Is there a gap in a qutrit chain with the moves 002 ↔ 020 ↔ 211 and 012 ↔ 222?

Each site of an infinite chain has the states |0⟩, |1⟩, |2⟩, and H = Σhᵢ, where hᵢ acts on 3 consecutive sites as P₁ + P₂, with orthogonal projectors on
P₁: 2|002⟩ − 3|020⟩ + |211⟩
P₂: |012⟩ − |222⟩
Bound Δ, the infimum of the positive spectrum over all finite defects and domain walls between zero-energy states.

All bounds are rounded outwards (lower ones down, upper ones up).

Up to period 3, the repeating patterns on which no term acts are 0, 1, 01, 12, 001, 011, 021, 022 and 122.

Upper bounds. H maps a finite defect in such patterns only to other shapes and positions of it, and any positive level among these is at least Δ. A search of hundreds of defects for low levels gave these examples:
- …111 0122 000…, …111 2222 000… and …111 2012 000… form a closed class, which stays in place. On it 2H = [[1,−1,0], [−1,2,−1], [0,−1,1]]. Here there is 1 zero mode, and the next level is 1/2.
- …111 00 2121…, …111 020 1212…, …111 211 1212…, …111 0222 2121… and …111 0012 2121… form a closed class, which stays in place. On it 14H = [[4,−6,2,0,0], [−6,16,−3,−7,0], [2,−3,1,0,0], [0,−7,0,14,−7], [0,0,0,−7,7]]. Here there are 2 zero modes, and the next level is (7 − 2√7)/7 ≤ 0.2441.
- …111 021 1212… belongs to a closed class of 19 shapes, which stays in place. Here there are 6 zero modes, and the next level is at most 0.08036.
- …111 00 022022… reaches 577 shapes. Keeping 3, 10, 40, 200, 577 of them, always adding the narrowest neighbour (widths up to 4, 6, 7, 9, 10), and minimizing ⟨H²⟩/⟨H⟩, which ignores zero modes, gives Δ ≤ 0.401, 0.202, 0.0843, 0.0500, 0.0408.

On 4 sites, h₁+h₂ splits the strings on which it acts into connected classes:
0002 0020 0200 0211 2110: [[4,−6,0,2,0], [−6,13,−6,−3,2], [0,−6,9,0,−3], [2,−3,0,1,0], [0,2,−3,0,1]]/14, eigenvalues 0 (×3), 4/7, 10/7
0012 0222 (and 3 more with this spectrum): [[1,−1], [−1,1]]/2, eigenvalues 0, 1
0021 0201 2111 (and 3 more with this spectrum): [[4,−6,2], [−6,9,−3], [2,−3,1]]/14, eigenvalues 0 (×2), 1
0122 2012 2222: [[1,0,−1], [0,1,−1], [−1,−1,2]]/2, eigenvalues 0, 1/2, 3/2

On 5 sites, h₁+h₂+h₃ has these lowest classes:
the 9 strings connected to 00002: characteristic polynomial x⁵(49x² − 63x + 17)(49x² − 133x + 87), eigenvalues 0 (×5), (9 − √13)/14, (9 + √13)/14, (19 − √13)/14, (19 + √13)/14
00021 00201 02001 02111 21101 (and 2 more with this spectrum): [[4,−6,0,2,0], [−6,13,−6,−3,2], [0,−6,9,0,−3], [2,−3,0,1,0], [0,2,−3,0,1]]/14, eigenvalues 0 (×3), 4/7, 10/7
the 9 strings connected to 00022: characteristic polynomial x⁵(9604x⁴ − 38416x³ + 50127x² − 23422x + 2836), eigenvalues 0 (×5), 0.183, 0.663, 1.34, 1.82
00122 00212 02012 02222 21112: [[7,0,0,−7,0], [0,4,−6,0,2], [0,−6,16,−7,−3], [−7,0,−7,14,0], [0,2,−3,0,1]]/14, characteristic polynomial x²(x − 1)(7x² − 14x + 3), eigenvalues 0 (×2), (7 − 2√7)/7, 1, (7 + 2√7)/7
01012 01222 20122 22012 22222: [[1,−1,0,0,0], [−1,2,0,0,−1], [0,0,1,0,−1], [0,0,0,1,−1], [0,−1,−1,−1,3]]/2, characteristic polynomial x(2x − 1)(8x³ − 28x² + 26x − 5), eigenvalues 0, 0.259, 1/2, 1.16, 2.09
01220 20120 22220 (and 2 more with this spectrum): [[1,0,−1], [0,1,−1], [−1,−1,2]]/2, eigenvalues 0, 1/2, 3/2

Lower bounds. Let εₘ be the least nonzero level of m consecutive terms with open ends. Terms more than 2 apart commute, so their products are ≥ 0, and ‖h‖ ≤ 1. Squaring the block and adding its translates, as Knabe did, then gives Δ ≥ (mεₘ − 2²)/(m − 2), which no length below makes positive. A semidefinite program also looks for a γ for which H² − γH splits into positive m-term pieces and positive distant products, so Δ ≥ γ.
m | largest matrix | εₘ ≥ | in the class of | unknowns in the program | γ | seconds
3 | 9 | 0.1834 | 00022 | 14 | fails (≈ −0.63) | 0.03
4 | 21 | 0.1567 | 001012 | 85 | fails (≈ −0.55) | 0.08
5 | 45 | 0.0662 | 0000012 | 466 | fails (≈ −0.13) | 0.3
6 | 98 | 0.0646 | 00000012 | 2645 | fails (≈ −0.096) | 5
7 | 233 | 0.0414 | 000000122 | – | not run | 0.6

So Δ ≤ 0.0408, and none of these lower bounds is positive.